Lower bounds from smaller clusters, for a trion on a neutral donor with hole mass 20 and electron mass 1 in a plane

Five point charges move in a continuous plane, with H = Σ pᵢ²/2mᵢ + Σᵢ<ⱼ qᵢqⱼ/rᵢⱼ and ħ = 1. Particles 1 to 5 have charges +1, +1, −1, −1, −1 and masses ∞, 20, 1, 1, 1. E is the bottom of the spectrum. No exclusion principle is imposed, as if identical particles were bosons or all had different internal states. Labels such as 13 name groups of particles. Bound E by splitting H.

Bounds are rounded outwards (lower ones down, upper ones up). Gaps, and percentages of them, come from the printed numbers.

If H is split into pieces, E is at least the sum of their ground energies. An attraction −g/r with kinetic energy νk²/2, where the momentum k is conjugate to the separation, has the ground energy −2g²/ν. An isolated pair has ν = 1/mᵢ + 1/mⱼ:
attracting pairs | g | ν | energy alone
13, 14, 15 | 1 | 1 | −2
23, 24, 25 | 1 | 1.05 | −40/21

Drop the repulsions (12, 34, 35, 45) and divide each particle's kinetic energy equally among its attractions. Rounded down, the pairs get ν₁₃ = ν₁₄ = ν₁₅ = 0.5; ν₂₃ = ν₂₄ = ν₂₅ = 0.5166, so E ≥ −2[3 × 1/0.5 + 3 × 1/0.5166] ≥ −23.615. Tuning the shares was found to gain under 1%.

Any combination Σcₙpₙ with cⱼ − cᵢ = 1 (and c₁ = 0) is conjugate to the separation of i and j. A semidefinite program picks
k₁₃ = 0.099p₂ + p₃ + 0.044p₄ + 0.044p₅, ν₁₃ = 0.563
k₁₄ = 0.099p₂ + 0.044p₃ + p₄ + 0.044p₅, ν₁₄ = 0.563
k₁₅ = 0.099p₂ + 0.044p₃ + 0.044p₄ + p₅, ν₁₅ = 0.563
k₂₃ = −0.139p₂ + 0.861p₃ − 0.052p₄ − 0.052p₅, ν₂₃ = 0.576
k₂₄ = −0.139p₂ − 0.052p₃ + 0.861p₄ − 0.052p₅, ν₂₄ = 0.576
k₂₅ = −0.139p₂ − 0.052p₃ − 0.052p₄ + 0.861p₅, ν₂₅ = 0.576
To three decimals, Σνk² is 0.05p₂² + 0.995p₃² + 0.995p₄² + 0.995p₅² + 0.001p₃·p₄ + 0.001p₃·p₅ + 0.001p₄·p₅, and twice the kinetic energy is 0.05p₂² + p₃² + p₄² + p₅². Unrounded, the latter minus the former is positive semidefinite. So E ≥ −2[3 × 1/0.563 + 3 × 1/0.576] ≥ −21.074.

A triple can also keep part of a repulsion. Each takes a positive part of the kinetic form, which fixes its three ν (rounded here, with their shares of the isolated values; the rest of each is spent in triples that lack that pair). Its energy is at least inf (hφ)/φ for its Hamiltonian h and any φ > 0 (Barta). Here log φ is a polynomial of 255 terms in compactified distances, and Bernstein expansions verify the infimum. With optimized shares:
134 (and likewise 135, 145): potential −0.39/r₁₃ − 0.39/r₁₄ + 0.5/r₃₄, with ν₁₃ = 0.2398 (24%), ν₁₄ = 0.2398 (24%), ν₃₄ = 0.4429 (22%). Its pair 13 alone would have −1.269, and the triple is above −1.2714.
234 (and likewise 235, 245): potential −0.39/r₂₃ − 0.39/r₂₄ + 0.5/r₃₄, with ν₂₃ = 0.2398 (23%), ν₂₄ = 0.2398 (23%), ν₃₄ = 0.1787 (8.9%). Its pair 23 alone would have −1.269, and the triple is above −1.2780.
123 (and likewise 124, 125): potential −0.22/r₁₃ − 0.22/r₂₃ + (1/3)/r₁₂, with ν₁₃ = 0.1864 (19%), ν₂₃ = 0.1867 (18%), ν₁₂ < 0.0001. Its pair 13 alone would have −0.5193, and the triple is above −0.5318.
So E ≥ −3 × 1.2714 − 3 × 1.2780 − 3 × 0.5318 ≥ −9.244.

From above, 300 correlated Gaussians give E ≤ −5.384, in ball arithmetic. Relative to that energy:
pieces | E ≥ | gap | seconds
pairs, equal shares | −23.615 | 339% | –
pairs, mixed momenta | −21.074 | 291% | 0.02
triples | −9.244 | 72% | 55
Thus −9.244 ≤ E ≤ −5.384, from the row for triples. Triples close 75% of the gap that pairs leave.

The rest is uncertified. The triples' own trial energies add up to −9.182, so up to about 1.6% of their gap comes from bounding them, and the rest from the splitting. With the repulsions dropped, the best triples would give about −19.6. In the Gaussian state the repulsion is 2.36 (12) and 4.98 (34, 35, 45), or 47% of the pairs' gap of 15.690. Each triple's mean in that state exceeds its bound. The last column is the loss, relative to |E|, of the best splitting without that triple and its copies.
triple | mean | excess, over all copies | loss without it
134 (×3) | −0.8006 | 1.4124 | 44%
234 (×3) | −0.7663 | 1.5351 | 44%
123 (×3) | −0.2281 | 0.9111 | 44%

The relaxations' optimal ⟨1/r⟩, beside the Gaussian state's:
pairs | coupling | pairs' optimum | triples' optimum | Gaussians
12 | +1 | dropped | 1.2 | 2.36
13, 14, 15 | −1 | 7.10 | 3.3 | 3.06
23, 24, 25 | −1 | 6.94 | 3.3 | 2.97
34, 35, 45 | +1 | dropped | under 0.02 | 1.66